The best shape of cluster for the spinless t–V model on the square bilayer at n = 1/2

Spinless fermions move on an infinite two-dimensional lattice with sites A and B in each cell. Each cell's bonds, with the far end's cell offset in brackets, are of two types:
  α: A–A(1,0), B–B(1,0), A–A(0,1), B–B(0,1)
  β (between the layers): A–B
Each site has five bonds.

  H = Σ_bonds [−t T_ij + V q_i q_j],

with T_ij = c†_i c_j + h.c. and q_i = n_i − ½. Here t = 1 and V = −1. There are n = 1/2 fermions per site, or 1 per cell, and e is the ground-state energy per site.

Which of these clusters of seven sites gives the highest lower bound on e? Sites are named by position, so B10 is site B of cell (1,0).
  (a) A00 B00 A01 A11 A20 A21 A22
  (b) A02 A10 A11 A12 B12 A13 A22
  (c) A01 A02 A10 A11 B11 B12 B21
  (d) A00 A01 B01 B02 A10 A11 A20
  (e) A00 B00 A01 A02 B10 A11 A12
  (f) A01 B01 A02 B02 A10 A11 B11
  (g) A01 B01 A02 B10 A11 B11 A12
  (h) A00 B00 A01 B01 A02 A11 B11
  (i) A00 B00 A01 B01 A10 B10 A11

Bounds are rounded outwards (lower ones down, upper ones up), and a tiny safety margin can shift even round values. Gaps come from the printed numbers.

Averaging a ground state over the lattice's symmetries keeps its energy and gives equivalent terms equal means. All sites are equivalent. So if a cluster operator h has the same total coefficient, for each type of term, as one cell of H, then 2e = ⟨h⟩, which is at least the lowest level λ of h over all sectors of particle number. Particle–hole symmetry makes a chemical potential unnecessary. A cluster's means refer to the lowest state of h, or to a mixture if there are several. A cell has four α bonds and one β bond, so with the sites numbered as listed, equal weights are:
cluster | bonds | shape | weight of a bond (α, β) | of a site
(a) | α 13 34 46 56 67, β 12 | tree | 4/5, 1 | 2/7
(b) | α 14 23 34 46 47, β 45 | tree | 4/5, 1 | 2/7
(c) | α 12 14 34 56 57, β 45 | tree | 4/5, 1 | 2/7
(d) | α 12 15 26 34 56 57, β 23 | 4-ring, three dangling sites | 2/3, 1 | 2/7
(e) | α 13 25 34 36 47 67, β 12 | 4-ring, three dangling sites | 2/3, 1 | 2/7
(f) | α 13 16 24 27 56, β 12 34 67 | two 4-rings, one dangling site | 4/5, 1/3 | 2/7
(g) | α 13 15 26 37 46 57, β 12 56 | two 4-rings, one dangling site | 2/3, 1/2 | 2/7
(h) | α 13 24 35 36 47, β 12 34 67 | two 4-rings, one dangling site | 4/5, 1/3 | 2/7
(i) | α 13 15 24 26 37 57, β 12 34 56 | three 4-rings | 2/3, 1/3 | 2/7

Upper bounds come from trial states. Uncorrelated sites, filled at random, have energy 0. A Hartree–Fock state with about equal densities on all sites gives e ≤ −0.8344. Separate strips holding 13/15 of the bonds, in matrix-product states of bond dimension 50, give e ≤ −0.7755. A gap is the distance from a lower bound to −0.8344, relative to the energy 0.8344 gained over the uncorrelated sites.

N lists the particle numbers in one optimal mixture, with uncertified probabilities.
cluster | equal weights | optimized weights | gap | N | seconds
(a) | −1.3753 | −1.3430 | 61% | 2 (0.07), 3 (0.43), 4 (0.43), 5 (0.07) | 0.1
(b) | −1.1783 | −1.0804 | 29% | 1 (0.27), 2 (0.23), 5 (0.23), 6 (0.27) | <0.1
(c) | −1.3307 | −1.2922 | 55% | 2 (0.04), 3 (0.46), 4 (0.46), 5 (0.04) | <0.1
(d) | −1.2449 | −1.1825 | 42% | 3 (0.50), 4 (0.50) | <0.1
(e) | −1.2734 | −1.2405 | 49% | 3 (0.50), 4 (0.50) | 0.1
(f) | −1.2787 | −1.2472 | 49% | 3 (0.50), 4 (0.50) | 0.1
(g) | −1.1787 | −1.1407 | 37% | 2 (0.03), 3 (0.47), 4 (0.47), 5 (0.03) | 0.1
(h) | −1.2423 | −1.1386 | 36% | 1 (0.08), 3 (0.42), 4 (0.42), 6 (0.08) | <0.1
(i) | −1.1743 | −1.1364 | 36% | 3 (0.50), 4 (0.50) | <0.1

Cluster (b) is best after optimization, while with equal weights (i) is best. More bonds do not settle it: (i) has 9, against 6 in (b). Reweighting helps (h) most, by 0.1037.

The weights of (a) round to
  h = −0.56 T_13 − 0.3 T_34 − 1.07 T_46 − 2.07(T_56 + T_67)/2 − T_12 − 0.53 q_1 q_3 − 0.75 q_3 q_4 − 0.91 q_4 q_6 − 1.81(q_5 q_6 + q_6 q_7)/2 − q_1 q_2.
With 0, 1, 2, … fermions the lowest levels are about −1.25, −2.16, −2.685, −2.686, −2.686, −2.685, −2.16, −1.25. The proved minimum gives e ≥ −2.6861/2 ≥ −1.3431. A separate certificate, not shown, has less rounded coefficients, and its own minimum over all particle numbers gives −1.3430.

The weights of (i) round to
  h = −2(T_13 + T_15)/2 − 0.66(T_24 + T_26)/2 − 1.34(T_37 + T_57)/2 − 0.49 T_12 − 0.51(T_34 + T_56)/2 − 2.01(q_1 q_3 + q_1 q_5)/2 − 0.96(q_2 q_4 + q_2 q_6)/2 − 1.03(q_3 q_7 + q_5 q_7)/2 − 0.49 q_1 q_2 − 0.51(q_3 q_4 + q_5 q_6)/2.
The levels are about −1.25, −2.13, −2.17, −2.273, −2.273, −2.17, −2.13, −1.25. The proved minimum gives e ≥ −2.2727/2 ≥ −1.1364.

For (b), h is the sum over rows of the coefficient times the average of the operators.
operators | equal share | mean at equal shares (uncertified) | optimized coefficient, rounded
T_ij on α bonds, total −4:
  T_14, T_46, T_47 | 3/5 | 0.42 | −2.33
  T_23 | 1/5 | 0.93 | −0.32
  T_34 | 1/5 | 0.34 | −1.35
q_i q_j on α bonds, total −4:
  q_1 q_4, q_4 q_6, q_4 q_7 | 3/5 | 0.01 | −1.36
  q_2 q_3 | 1/5 | −0.21 | −0.53
  q_3 q_4 | 1/5 | −0.01 | −2.11
The terms that leave no choice add −T_45 − q_4 q_5.
The levels are about −1.25, −2.162, −2.159, −2.115, −2.115, −2.159, −2.162, −1.25. The proved minimum gives e ≥ −2.1621/2 ≥ −1.0811. A separate certificate with less rounded coefficients gives −1.0804. Equal weights let ⟨T_23⟩ exceed ⟨T_34⟩ by 0.59, and the optimum brings both to about 0.41.

The gap 0.2460 of (b) splits among the terms of H by the difference of their uncertified means:
term | coefficient per site | mean in the bound | in the best trial state | part of the gap
T_ij on α bonds | −2 | 0.4103 | 0.3636 | 0.093
T_ij on β bonds | −0.5 | 0.4335 | 0.3832 | 0.025
q_i q_j on α bonds | −2 | 0.0185 | −0.0331 | 0.103
q_i q_j on β bonds | −0.5 | 0.0124 | −0.0367 | 0.025

Two shapes can share H, each adding its own λ. Pairing (b) with (h) gives −1.0799 and with (i) −1.0801, and pairing it with (a), (c), (d), (e), (f) or (g) gains nothing at this precision.

Result: −1.0799 ≤ e ≤ −0.8344, a gap of 29%. The lower bound comes from pairing (b) with (h), by a separate certificate that is not shown.

With V set to zero, the optimized bounds become (a) −1.5630, (b) −1.1181, (c) −1.5001, (d) −1.3207, (e) −1.3982, (f) −1.4578, (g) −1.2501, (h) −1.2584 and (i) −1.2501, so the lead is unchanged.